Weighted clusters for the spin-1/2 Heisenberg model on the pendant-spin martini lattice, J = (1, 1, 1, 1)

Spins 1/2 sit on the infinite martini lattice with one extra site hanging from every site. Its 2D cell has eight sites (A1 to A3, B, C1 to C3, D), and B(0,−1) is B shifted by (0,−1) cells. Each cell's ten bonds form four symmetry classes:
class 1, J₁ = 1: A1–A2, A1–A3, A2–A3 (making triangles)
class 2, J₂ = 1: A1–B(0,−1), A2–B(−1,0), A3–B (making three-arm stars)
class 3, J₃ = 1: A1–C1, A2–C2, A3–C3 (to the pendant sites, making dimers)
class 4, J₄ = 1: B–D (to the pendant sites, making dimers)
H = Σ J Sᵢ·Sⱼ counts each bond once, with ħ = 1. Bound the ground-state energy per site, e.

Bounds are rounded outwards (lower ones down, upper ones up). Unless stated otherwise, gaps and percentages come from the printed numbers.

Let c₁, c₂, c₃, c₄ be the means of ⟨S·S⟩ over each class. Then e = 0.375 c₁ + 0.375 c₂ + 0.375 c₃ + 0.125 c₄. Adding angular momenta shows c₂ + c₃ ≥ −1 on a two-arm star (A1, C1, B(0,−1)), c₂ + c₄ ≥ −1 on a two-arm star (B, A3, D), 2c₁ + c₃ ≥ −5/4 on a three-arm star (A1, A2, A3, C1) and c₁ + c₂ + c₃ ≥ −5/4 on a three-arm star (A1, A2, C1, B(0,−1)). Multiplying by 0.125, 0.125, 0.125 and 0.125 and summing gives e ≥ −0.5625.

Any state bounds e from above. These repeat a unit along the given cell vectors, perhaps with commuting or disjoint gates on top, so that interval arithmetic can evaluate them on the infinite lattice.
optimized unit | repeated by | e ≤
24 unentangled spins | (1,1) (1,−2) | −0.2656
24 spins with 30 commuting gates exp(−iθSᶻSᶻ), one a bond, in local axes | (1,1) (1,−2) | −0.4001
one 16-site cluster | (1,0) (1,−2) | −0.4261
one 16-site cluster joined by two 4-site gates | (1,0) (1,−2) | −0.4408

For Anderson's cluster bound, spread one cell's total couplings, 3 for c₁, 3 for c₂, 3 for c₃ and 1 for c₄, over the matching terms in a cluster, to make an operator W. Averaged over its symmetry copies, ⟨W⟩ = 8e in the ground state, so e ≥ λ/8 for its lowest eigenvalue λ. The weights can be tuned, and other terms added with weights that cancel over equivalent places, since neither changes that average. These are five of 32 clusters tried with tuned weights, each the best trade-off of bound and simplicity in its size range, except IV, picked as a weaker contrast:
I, A1 with its four neighbours and three further sites: A1, B(0,−1), C1, D(0,−1), A2, A3, A3(0,−1), A2(1,−1)
II, A1 with its four neighbours and five further sites: A1, B(0,−1), C1, D(0,−1), A2, A3, A3(0,−1), A2(1,−1), C3(0,−1), C2(1,−1)
III, A1 with its four neighbours and seven further sites: A1, B(0,−1), C1, D(0,−1), A2, A3, C2, C3, A3(0,−1), A2(1,−1), B, B(−1,0)
IV, a class-1 triangle with its six neighbours and four further sites: A1, A2, A3, C2, B(−1,0), C1, C3, B, B(0,−1), D, D(0,−1), A1(0,1), A3(0,−1)
V, a class-4 bond with its three neighbours and nine further sites: B, D, A1(0,1), C1(0,1), A3, A2(1,0), C3, C2(1,0), A1, A1(1,0), A2, A3(1,0), C1, C1(1,0)

The table has certified lower bounds on e, with the number of free weights in brackets. The gap is from a row's best bound to the best trial state's energy, relative to that energy's magnitude, 0.4408.
cluster | sites | bonds by class | equal weights | tuned weights | added pair terms | added four-site terms | gap | seconds
I | 8 | 3+3+1+1 | −0.5371 | −0.4617 (2) | −0.4600 (4) | −0.4597 (9) | 4.3% | 0.2
II | 10 | 3+3+3+1 | −0.5098 | −0.4556 (3) | −0.4529 (10) | −0.4528 (80) | 2.7% | 1
III | 12 | 3+5+3+1 | −0.4602 | −0.4526 (4) | −0.4488 (15) | not run | 1.8% | 0.7
IV | 13 | 3+5+3+2 | −0.4731 | −0.4576 (4) | −0.4564 (17) | not run | 3.5% | 2
V | 14 | 6+3+5+1 | −0.4675 | −0.4518 (5) | −0.4490 (21) | not run | 1.9% | 6
On III, tuned weights close 39% of the gap from −0.4602 and added pair terms 20%. The 12 sites of III beat the 13 of IV by 0.0076.

Number the sites of III from 1 to 12. Each row's terms share its weight evenly.
for | terms | equal weight | mean in a ground state of that W | tuned weight
c₁ | 1–5, 1–6 | 2 | −0.123 | 2.3
c₁ | 5–6 | 1 | −0.197 | 0.7
c₂ | 1–2 | 0.6 | −0.124 | 1.5
c₂ | 2–9, 2–10 | 1.2 | −0.315 | 0.9
c₂ | 5–12, 6–11 | 1.2 | −0.322 | 0.6
c₃ | 1–3 | 1 | −0.680 | 1.8
c₃ | 5–7, 6–8 | 2 | −0.582 | 1.2
c₄ | 2–4 | 1 | −0.555 | 1
Equal weights let c₂ be −0.322 on 5–12 but −0.124 on the equivalent 1–2. Tuning gives these two terms the weights 0.30 and 1.5, and both means become −0.250 in a mixture of the tuned W's lowest states. For total Sᶻ = 0, 1, 2, 3, 4, W's lowest levels are −3.6211, −3.6211, −3.6169, −3.0596, −2.2057, and no other sector goes below the least of them. With these rounded weights, interval Cholesky factorization proves W ≥ −3.6212, so e ≥ −0.4527. The table's −0.4526 comes from a separate certificate, with the weights tuned to seven decimals.

That optimum still tells apart operators that the lattice makes equivalent. Added terms equalize the sets (a), (b) and (c) in turn, each the best of up to four tried, using three of the eleven further free weights.
set | added terms | mean just before its turn | weight
(a) | S·S on 1–9, 1–10 | 0.097 | −0.12
(a) | S·S on 9–10 | 0.250 | 0.12
(b) | S·S on 1–4 | 0.165 | −0.41
(b) | S·S on 4–9, 4–10 | 0.189 | 0.41
(c) | S·S on 2–11, 2–12 | −0.046 | 0.01
(c) | S·S on 11–12 | −0.331 | −0.01
The eight earlier weights are now 2.21, 0.79, 1.15, 1.24, 0.61, 1.69, 1.31, 1. With this rounding, W ≥ −3.5949, so e ≥ −0.4494, a gain of 0.0033. With unrounded weights, the three steps bring 78%, 19% and 3% of the gain. The table's −0.4488 comes from a separate certificate, with all 15 free weights tuned to seven decimals.

The best lower bound is the table's entry for III with added pair terms, whose certificate isn't printed. So −0.4488 ≤ e ≤ −0.4408, which is 0.1752 to 0.1832 below the unentangled state's −0.2656. Diagonalizing 16 sites with periods (1,0) (1,−2) gives an uncertified −0.4397, which the upper bound rules out for the infinite lattice.
uncertified mean | optimum of cluster III | best trial state | difference × coefficient in e
c₁ | −0.1461 | −0.1353 | 0.0041
c₂ | −0.2338 | −0.1801 | 0.0201
c₃ | −0.6242 | −0.6509 | −0.0100
c₄ | −0.5775 | −0.6277 | −0.0063
The last column adds up to 0.0079, which differs from cluster III's gap of 0.0080 owing to rounding.

Retuning cluster III, without added terms, at other values of J₂ gives these bounds, beside its uncertified means:
J₂ | e ≥ | c₁ | c₂ | c₃ | c₄
0.25 | −0.4089 | −0.15 | −0.06 | −0.68 | −0.74
0.5 | −0.4173 | −0.15 | −0.12 | −0.67 | −0.70
0.75 | −0.4319 | −0.15 | −0.19 | −0.65 | −0.64
1.25 | −0.4784 | −0.14 | −0.30 | −0.59 | −0.49
1.5 | −0.5083 | −0.14 | −0.34 | −0.57 | −0.42
2 | −0.5754 | −0.14 | −0.37 | −0.54 | −0.31
Used as a trial state at another J₂, the original ground state has energy e + (0.375 c₂)(J₂ − 1), which can't be below that row's bound. Since e ≤ −0.4408, J₂ = 2 gives c₂ ≥ (−0.5754 + 0.4408)/0.375 ≥ −0.359 and J₂ = 0.5 gives c₂ ≤ (−0.4173 + 0.4408)/(−0.1875) ≤ −0.125.